Bounds on the lowest ²Σ⁺ and ⁴Π levels of BLiH⁶⁺ (line, R = 0.5 bohr)

Three electrons move in the continuum around fixed nuclei: Li, B and H lie on a line in that order, with spacing R, where R = 0.5. In atomic units Ĥ = h₁ + h₂ + h₃ + 1/r₁₂ + 1/r₁₃ + 1/r₂₃, with h = −∇²/2 − 3/r_Li − 5/r_B − 1/r_H. Energies omit the nuclear repulsion, 5/0.5 + 15/0.5 + 3/1 = 43. The point group is C∞v, of whose rotations about the z axis only multiples of 45° are used to sort the states. In each of the sectors ²Σ⁺ (totally symmetric) and ⁴Π (transforming like x), the levels are E₀ ≤ E₁ ≤ …, with each multiplet counted once. Enclose E₀.

Bounds are rounded outwards (lower ones and ρ down, upper ones up). Percentage gaps come from the printed numbers.

The simplest bound unites the centres. With the hydrogen-like g_A = −∇²/2 − 9/r_A, h = (1/3)g_Li + (5/9)g_B + (1/9)g_H, so dropping the repulsion and filling each g's shells gives at least −91.125 for doublets (1s² 2s) and −60.75 for quartets (1s 2s 2p). The states of h below −2 are counted by the eigenvalues above 1 of its Birman–Schwinger kernel. Expanding that in 1950 Sturmians, with a bound on the rest, shows that eigenvalue number 31 is at most 0.932, so there are only 30: 10×σ + 6×π + 3×δ + φ. Gaussian orbitals |i⟩ approximate those, and 4×σ + 2×π more allow for correlation. Bounds on their residuals prove h ≥ Σ eᵢ|i⟩⟨i| − 2(1 − P), where P projects on all 38. These are the main ones used below, with their radius about the centre of charge, their mean inverse distance from each kind of centre (which shows where they sit) and their e:

orbital | √⟨r²⟩ | ⟨1/r_Li⟩ | ⟨1/r_B⟩ | ⟨1/r_H⟩ | e
1σ | 0.342 | 2.32 | 4.94 | 1.82 | −20.702
2σ | 0.597 | 3.24 | 2.23 | 1.49 | −11.568
1π | 0.761 | 1.47 | 1.71 | 1.24 | −8.128
3σ | 0.963 | 1.11 | 1.76 | 1.68 | −7.450
4σ | 1.2 | 1.28 | 1.10 | 1.30 | −5.096
5σ | 1.4 | 1.11 | 0.98 | 0.78 | −4.644
2π | 1.2 | 1.02 | 1.00 | 0.98 | −4.550
1δ | 1.4 | 0.86 | 0.90 | 0.80 | −4.178
3π | 1.7 | 0.76 | 0.84 | 0.70 | −3.912
1φ | 2.2 | 0.53 | 0.54 | 0.51 | −2.462

Without repulsion a configuration has its bare energy, the sum of its e. Bazley's projection restores part of the repulsion: by Cauchy–Schwarz, 1/r₁₂ is at least the operator that is (Q r₁₂ Q)⁻¹ on a set Q of orbital pairs and 0 elsewhere. One use of it is to split Ĥ into pairs, as half the sum of hᵢ + hⱼ + 2/rᵢⱼ. Each term is then above −29.189 (³Σ⁺) as a triplet and −36.027 (¹Σ⁺) as a singlet. That gives (3/4)(−29.189 − 36.027) ≥ −48.912 for doublets, which have on average 3/2 pairs of each kind, and (3/2)(−29.189) ≥ −43.784 for quartets, whose three pairs are all triplets. With the three projected repulsions kept together, a state with an electron outside P is only known to lie above the other two electrons' bound plus that electron's −2. That is a ceiling on the bounds, at −38.640 − 2 = −40.640 for doublets and −30.704 − 2 = −32.704 for quartets. With all pairs in Q, the sectors with the lowest bounds are:

sector | lowest configuration | bare | configurations | E₀ ≥
²Σ⁺ | (1σ)² 2σ | −20.702 − 20.702 − 11.568 = −52.972 | 2189 | −46.868
²Π | (1σ)² 1π | −20.702 − 20.702 − 8.128 = −49.532 | 3086 | −43.994
²Δ | (1σ)² 1δ | −20.702 − 20.702 − 4.178 = −45.582 | 2243 | −41.263
²Φ | (1σ)² 1φ | −20.702 − 20.702 − 2.462 = −43.866 | 1483 | ceiling
⁴Π | 1σ 2σ 1π | −20.702 − 11.568 − 8.128 = −40.398 | 1444 | −36.279
⁴Σ⁺ | 1σ 2σ 3σ | −20.702 − 11.568 − 7.450 = −39.720 | 906 | −36.022
⁴Δ | 1σ 2σ 1δ | −20.702 − 11.568 − 4.178 = −36.448 | 1030 | −33.367
⁴Σ⁻ | 1σ (1π)² | −20.702 − 8.128 − 8.128 = −36.958 | 710 | −33.163
⁴Φ | 1σ 2σ 1φ | −20.702 − 11.568 − 2.462 = −34.732 | 674 | ceiling

The next bare energies in ²Σ⁺ are (1σ)² 3σ at −48.854, (1σ)² 4σ at −46.500 and (1σ)² 5σ at −46.048. The next bare energies in ⁴Π are 1σ 2σ 2π at −36.820, 1σ 1π 3σ at −36.280 and 1σ 2σ 3π at −36.182. With Q limited to pairs of the lowest orbitals (31 s in all), the ceiling and the first two levels' bounds are:

orbitals | ²Σ⁺ ceiling | E₀ ≥ | E₁ ≥ | ⁴Π ceiling | E₀ ≥ | E₁ ≥
2 | −41.026 | −47.603 | −46.477 | −32.873 | −39.002 | −36.282
4 | −41.010 | −47.586 | −46.461 | −32.873 | −36.659 | −35.424
5 | −40.930 | −47.473 | −44.208 | −32.844 | −36.619 | −35.395
7 | −40.920 | −47.393 | −44.187 | −32.814 | −36.582 | −35.365
13 | −40.914 | −47.379 | −44.174 | −32.812 | −36.510 | −33.754
18 | −40.894 | −47.348 | −44.102 | −32.805 | −36.499 | −33.736
30 | −40.881 | −47.317 | −44.071 | −32.796 | −36.470 | −33.703
34 | −40.851 | −47.157 | −44.025 | −32.749 | −36.390 | −33.622
38 | −40.640 | −46.868 | −43.704 | −32.704 | −36.279 | −33.573

For a normalized ψ of K symmetrized correlated Gaussians, λ = ⟨Ĥ⟩ is an upper bound and r = (Ĥ − λ)ψ is the residual. If λ < ρ ≤ E₁, then (Ĥ − E₀)(Ĥ − ρ) ≥ 0, which gives Temple's E₀ ≥ λ − ‖r‖²/(ρ − λ). Even with half its kinetic energy, h is certified to stay above −34. So with T the electrons' kinetic energy and any s > 0, Ĥ + c ≥ (T + s)/2 for c = 102 + s/2. Dividing the product by Ĥ + c discounts the residual's short wavelengths, and gives the weighted bound E₀ ≥ λ − μ(ρ + c)/(ρ − λ) for a certified μ ≥ 2⟨r|(T + s)⁻¹|r⟩. Both norms are rounded up far enough to cover the rounding of λ.

²Σ⁺ has ρ = −43.71, s = 20 and c = 112:

K | λ | ‖r‖² | μ | Temple's bound | weighted bound | seconds
4 | −45.175 | 372 | 1.94 | −299.1 | −135.607 | 0.2
8 | −45.906 | 277 | 0.958 | −172.1 | −75.698 | 0.5
16 | −46.303 | 213 | 0.414 | −128.5 | −57.207 | 1.2
32 | −46.460 | 136 | 0.152 | −96.0 | −50.235 | 3.4
64 | −46.517 | 60.4 | 0.0330 | −68.1 | −47.320 | 11
128 | −46.529 | 32.9 | 0.00735 | −58.2 | −46.708 | 37
256 | −46.5315 | 14.2 | 0.00209 | −51.57 | −46.5821 | 110

In the last row ρ − λ = 2.8215, so the weighted bound subtracts 0.00209·68.29/2.8215 ≤ 0.0506.

⁴Π has ρ = −33.58, s = 20 and c = 112 (its Gaussians also reach ⁴Φ, which Bazley's bound puts above −32.704):

K | λ | ‖r‖² | μ | Temple's bound | weighted bound | seconds
4 | −35.305 | 218 | 1.18 | −161.7 | −88.949 | 0.3
8 | −35.834 | 153 | 0.525 | −103.8 | −54.100 | 0.9
16 | −36.064 | 125 | 0.220 | −86.4 | −43.010 | 2.3
32 | −36.158 | 73.2 | 0.0697 | −64.6 | −38.279 | 6.5
64 | −36.185 | 40.3 | 0.0201 | −51.7 | −36.791 | 21
128 | −36.193 | 18.5 | 0.00484 | −43.28 | −36.339 | 72
256 | −36.1953 | 8.78 | 0.00123 | −39.56 | −36.2322 | 270

In the last row ρ − λ = 2.6153, so the weighted bound subtracts 0.00123·78.42/2.6153 ≤ 0.0369.

Here are the lower bounds together. In brackets is each one's gap to the best upper bound, relative to the ionization energy (the ion's ground energy, from a separate trial function, less this level's upper bound: −38.405 + 46.531 = 8.126 for ²Σ⁺) and the mean electron repulsion (4.009 for ⁴Π).

method | ²Σ⁺ | ⁴Π
united centres | −91.125 (549%) | −60.75 (612%)
bare | −52.972 (79%) | −40.398 (105%)
pairs | −48.912 (29%) | −43.784 (189%)
Bazley, 38 orbitals | −46.868 (4.1%) | −36.279 (2.1%)
Temple | −51.57 (62%) | −39.56 (84%)
weighted | −46.5821 (0.62%) | −36.2322 (0.92%)
E₀ ∈ | [−46.5821, −46.5315] | [−36.2322, −36.1953]

⁴Π − ²Σ⁺ is in [10.2993, 10.3868], and the first row whose bound on ⁴Π proves that order is "bare". Adding 43 for the centres puts ²Σ⁺ above −3.583, at least 22.889 above separated ground-state B³⁺ + Li²⁺ + H⁺ (at most −(5 − 5/16)² − 9/2 ≤ −26.472, by a screened 1s² trial function). Adding 43 for the centres puts ⁴Π above 6.767, at least 24.267 above separated ground-state B⁴⁺ + Li²⁺ + H (−25/2 − 9/2 − 1/2 = −17.5). The lowest doublet is ²Σ⁺, as the same methods give ²Π ≥ −43.994, ²Δ ≥ −41.263 and at least −40.640 in every other sector. The lowest quartet is ⁴Π, as the same methods give ⁴Σ⁺ ≥ −36.022, ⁴Δ ≥ −33.367, ⁴Σ⁻ ≥ −33.163 and at least −32.704 in every other sector. The last trial functions have these means, which are not bounds (Σ runs over the electrons or their pairs, and equivalent centres are averaged):

state | kinetic energy | r₁₂ | Σ1/rᵢⱼ | Σ1/r_Li | Σ1/r_B | Σ1/r_H
²Σ⁺ | 31.736 | 0.655 | 6.124 | 7.570 | 11.316 | 5.103
⁴Π | 26.701 | 0.892 | 4.009 | 6.723 | 8.456 | 4.456